Bounds on the magnetization curve of the spin-1/2 Heisenberg antiferromagnet on the bilayer Union Jack lattice, J = (1, 1, 1/2, 2/3)

Spins 1/2 sit on the infinite bilayer Union Jack lattice. Its 2D cell has four sites (A1, A2, B1, B2), and A1(1,0) is A1 shifted by (1,0) cells. Each cell's 14 bonds form four symmetry classes:
class 1, J₁ = 1: A1–A1(1,0), A1–A1(0,1), A2–A2(1,0), A2–A2(0,1) (in a layer, making separate nets)
class 2, J₂ = 1: A1–B1, A1–B1(−1,0), A1–B1(0,−1), A1–B1(−1,−1), A2–B2, A2–B2(−1,0), A2–B2(0,−1), A2–B2(−1,−1) (in a layer, making separate nets)
class 3, J₃ = 1/2: A1–A2 (rungs, making dimers)
class 4, J₄ = 2/3: B1–B2 (rungs, making dimers)
H = Σ J Sᵢ·Sⱼ − h Σ Sᶻᵢ counts each bond once, with ħ = 1. Bound the ground-state energy per site e at every h ≥ 0, and the field h* at which all spins become polarized.

Decimal bounds and ranges are rounded outwards (lower ends down, upper ends up). Gaps and the trial energy's size come from the rounded bounds.

Let c₁, c₂, c₃, c₄ be the mean of ⟨S·S⟩ over each class, and m that of ⟨Sᶻ⟩, which by site letter is m = (1/2)m(A) + (1/2)m(B). Then e = c₁ + 2c₂ + (1/8)c₃ + (1/6)c₄ − hm. A piece with total spin T has Tᶻ ≤ T, so any rising line under its levels, plotted against T, is an operator inequality in Tᶻ. Averaged over the piece's symmetry copies, it holds for these means in any state. S₁, S₂, … are a piece's spins as listed, and a sum of spins shares its letter with its quantum number.

The bond A1–A1(1,0) has levels −3/4, 1/4 at T = 0, 1, so c₁ ≥ max[−3/4, 2m(A) − 3/4].
The bond A1–B1 likewise gives c₂ ≥ max[−3/4, m(A) + m(B) − 3/4].
The bond A1–A2 likewise gives c₃ ≥ max[−3/4, 2m(A) − 3/4].
The bond B1–B2 likewise gives c₄ ≥ max[−3/4, 2m(B) − 3/4].
(a) On the triangle {A1, B1, A1(0,1)}, T = S₁+S₂+S₃ gives S₁·S₂ + S₁·S₃ + S₂·S₃ = (1/2)T(T+1) − 9/8. Its lowest level for each T is −3/4, 3/4 at T = 1/2, 3/2, and Tᶻ averages to 2m(A) + m(B). So
  c₁ + 2c₂ ≥ max[−3/4, 3m(A) + (3/2)m(B) − 3/2].

Minimizing e under these, with c₁ ≤ 1/4, c₂ ≤ 1/4, c₃ ≤ 1/4, c₄ ≤ 1/4, |m(A)| ≤ 1/2 and |m(B)| ≤ 1/2, gives a broken line:
h | optimal c₁, c₂, c₃, c₄ | optimal m(A), m(B) | e ≥
0 to 1/2 | 1/4, −1/2, −3/4, −3/4 | 0, 0 | −31/32
1/2 to 5/6 | 1/4, −1/2, −1/4, −3/4 | 1/4, 0 | −29/32 − (1/8)h
5/6 to 13/2 | −1/4, −1/4, −3/4, 1/4 | 0, 1/2 | −77/96 − (1/4)h
above 13/2 | 1/4, 1/4, 1/4, 1/4 | 1/2, 1/2 | 79/96 − (1/2)h
As e is concave in h, and its slope is at least −1/2, only the corners need proof, each by a positive combination of the inequalities:
  h = 0: e = (1/8)c₃ + (1/6)c₄ + (c₁ + 2c₂) ≥ −3/32 − 1/8 − 3/4 = −31/32
  h = 1/2: e = (1/8)(c₃ − 2m(A)) + (1/24)c₄ + (1/8)(c₄ − 2m(B)) + (c₁ + 2c₂) ≥ −3/32 − 1/32 − 3/32 − 3/4 = −31/32
  h = 5/6: e = (1/8)(c₃ − 2m(A)) + (1/6)(c₄ − 2m(B)) + (17/18)(c₁ + 2c₂) + (1/36)(2c₁ + 4c₂ − 6m(A) − 3m(B)) ≥ −3/32 − 1/8 − 17/24 − 1/12 = −97/96
  h = 13/2: e = (17/12)(−m(B)) + (1/8)(c₃ − 2m(A)) + (1/6)(c₄ − 2m(B)) + (1/2)(2c₁ + 4c₂ − 6m(A) − 3m(B)) ≥ −17/24 − 3/32 − 1/8 − 3/2 = −233/96

Trial states give upper bounds. In the cone state the spins have azimuth 0° at A1, 180° at A2, 180° at B1, 0° at B2 in every cell, and one polar angle θ. So e ≤ −(31/96) sin²θ + (79/96) cos²θ − (1/2)h cos θ, which is least at cos θ = (12/55)h, up to 1.
State 1 has A1 and B2 down and the rest up: c₁ = 1/4, c₂ = −1/4, c₃ = −1/4, c₄ = −1/4 and m = 0, so e ≤ −31/96.
State 2 has each class-3 bond at its lowest level with T = Tᶻ = 0, and the other spins up: c₁ = 0, c₂ = 0, c₃ = −3/4, c₄ = 1/4 and m = 1/4, so e ≤ −5/96 − (1/4)h.
State 3 has all spins up: c₁ = 1/4, c₂ = 1/4, c₃ = 1/4, c₄ = 1/4 and m = 1/2, so e ≤ 79/96 − (1/2)h.

The pieces are added one at a time below. Gaps are relative to 0.322, the size of the trial energy at h = 0. The last column is what the inequalities allow once e is at most the trial energy, before that is rounded.
h | e ≥ from bonds | with (a) | e ≤ | gap | m over its saturated value
0 | −2.469 | −0.969 | −0.322 (state 1) | 201% | ≤ 0.65
1 | −2.469 | −1.053 | −0.377 (cone) | 210% | ≤ 0.75
2 | −2.469 | −1.303 | −0.552 (state 2) | 233% | ≤ 0.84
3 | −2.469 | −1.553 | −0.813 (cone) | 230% | ≤ 0.93
4 | −2.469 | −1.803 | −1.195 (cone) | 189% | 0.12 to 0.99
5 | −2.553 | −2.053 | −1.677 (state 3) | 117% | 0.32 to 1.00
6 | −2.803 | −2.303 | −2.177 (state 3) | 39% | 0.45 to 1.00

Above h = 13/2 the lower bound equals the polarized state's energy, so h* ≤ 13/2 = 6.5. The cone is lower than that state up to h = 55/12. Small tilts εu, with u = 1, −1, 0, 0 on A1, A2, B1, B2 and reversed with each step along the first or second axis, do better. As Σ(uᵢ − uⱼ)² is 16, 8, 4 and 0 by class, they change a cell's energy by ε²/2 times hΣSᵢuᵢ² − ΣJSᵢSⱼ(uᵢ − uⱼ)² = h − 13/2, which is negative for h < 13/2. So h* = 13/2 exactly.